Quantum free energy of scalar vibrations on the bilayer trellis lattice with two types of bond at T = 1/4

The infinite bilayer trellis lattice has sites A, B, C and D in each cell (r₁,r₂). With a bare letter meaning cell 0, the bonds of type 1 are the translates of A–A(1,0), A–C, A–C(−1,0), A–C(0,−1), B–B(1,0), B–D, B–D(−1,0), B–D(0,−1), C–C(1,0) and D–D(1,0); those of type 2 are the translates of A–B and C–D. Each site has one displacement u, with mass 1. Bonds have energy ½κ(u − u′)², with κ = 1 on type 1 and 2 on type 2. With ħ and Boltzmann's constant 1, bound W, the excess of the quantum over the classical free energy per mode.

Bounds are rounded outwards (lower ones down, upper ones up), and the gaps between them come from the printed numbers.

W is the mean of g = T ln(sinh y/y), y = 2√x, over the eigenvalues x = ω² of D, the matrix of force constants. As a sum of T ln(1 + x/ν²) over Matsubara frequencies ν, g(x) has derivatives of alternating sign. The largest absolute row sum of D is 14, so x ≤ 14.

Summing the squares in a row of Dᵏ gives the diagonal of D²ᵏ.
D²: 7² + 2² + 5×1² = 58; D⁴: 58² + 28² + 14² + 2×13² + 2×12² + 5×4² + 4×2² + 6×1² = 5072; D⁶: 526² + 332² + 170² + 2×150² + 2×128² + 84² + 2×78² + 2×72² + 2×40² + 2×38² + 6×18² + 4×12² + 6×6² + 8×3² + 2² + 6×1² = 532066.

For k = 0, 1, …, the moments mₖ = ⟨xᵏ⟩ begin 1, 7, 58, 526, 5072, 51112, 532066, 5675544. The means of (14 − x)xᵏ begin 7, 40, 286, 2292, 19896, 183502.

A Gauss, Radau or Lobatto rule replaces the spectrum by a few weighted nodes with the same moments up to order K, fixing none, one or both ends of x's range as nodes. The others are the roots of a polynomial that is orthogonal under the weight which vanishes at those ends. The rule integrates a Hermite interpolant of g, whose remainder has one sign, so rules with a node at 0 give lower bounds and the others upper bounds.
K = 1: Lobatto gives (1/2) g(0) + (1/2) g(14), so W ≥ 0.597.
   Gauss gives g(7), so W ≤ 0.734.
K = 2: Radau gives (9/58) g(0) + (49/58) g(58/7), so W ≥ 0.699.
   Radau gives (49/58) g(40/7) + (9/58) g(14) ≈ 0.5329 + 0.1853, so W ≤ 0.719.
K = 3: Lobatto gives (201/2002) g(0) + 0.8167 g(143/20) + (159/1918) g(14) ≈ 0 + 0.6080 + 0.0990, so W ≥ 0.7070.
   Gauss, from the roots of 3x² − 40x + 106, gives 0.44478 g((20 − √82)/3) + 0.555216 g((20 + √82)/3) ≈ 0.19861 + 0.51393, so W ≤ 0.7126.
K = 4: Radau, from the roots of 159x² − 2498x + 8750, gives (243/4375) g(0) + 0.5533 g(5.272) + 0.39113 g(10.439) ≈ 0 + 0.32846 + 0.38163, so W ≥ 0.7100.
   Radau, from the roots of 201x² − 2302x + 4942, gives 0.31557 g(2.8621) + 0.64430 g(8.5907) + (243/6055) g(14) ≈ 0.11600 + 0.54771 + 0.04793, so W ≤ 0.7117.
K = 5: Lobatto, from the roots of 2471x² − 35082x + 109248, gives 0.04457 g(0) + 0.4523594 g(4.612759) + 0.4823429 g(9.584732) + 0.020732 g(14) ≈ 0 + 0.2425295 + 0.4432079 + 0.0247617, so W ≥ 0.71049.
   Gauss, from the roots of 243x³ − 4659x² + 24590x − 29726, gives 0.1590 g(1.718) + 0.55812 g(6.5000) + 0.282895 g(10.9549) ≈ 0.03813 + 0.38745 + 0.28547, so W ≤ 0.71105.
K = 6: Radau, from the roots of 29726x³ − 650359x² + 4271642x − 8062382, gives 0.03049 g(0) + 0.2461494 g(3.279234) + 0.4991649 g(7.357077) + 0.224194 g(11.2421) ≈ 0 + 0.100978 + 0.379445 + 0.230344, so W ≥ 0.71076.
   Radau, from the roots of 68162x³ − 1205187x² + 5733122x − 5838386, gives 0.12555 g(1.3953) + 0.511863 g(5.9245) + 0.352845 g(10.3614) + 0.00973785 g(14) ≈ 0.02513 + 0.33171 + 0.34248 + 0.01163, so W ≤ 0.71095.

Gaps are relative to the last row's midpoint, W ≈ 0.711, and some odd K are skipped.
K | W ≥ | W ≤ | gap/W
6 | 0.71076 | 0.71095 | 0.027%
7 | 0.710818 | 0.710888 | 0.0098%
8 | 0.710853 | 0.710877 | 0.0034%
10 | 0.7108624 | 0.7108657 | 0.00046%
12 | 0.71086367 | 0.71086414 | 6.6×10⁻⁵%
These rules and 20 exact moments took 0.1 s. The Wigner–Kirkwood series begins 7/6 − 58/45 + 8416/2835 − 40576/4725 ≈ −5.741, with growing terms. Over a range of T, K = 8 gives:
T | W ≥ | W ≤
1 | 0.273990 | 0.273991
1/2 | 0.477369 | 0.477370
1/4 | 0.710853 | 0.710877
1/8 | 0.90986 | 0.91023
1/16 | 1.0518 | 1.0530

The derivatives of √x and ln x alternate too, so the K = 12 rules put the zero-point energy per mode at 1.2806 ≤ ⟨ω⟩/2 ≤ 1.2819. For the classical free energy T⟨ln(ω/T)⟩ they give only the upper bound 0.5703, since the lower rule has a node at ω = 0.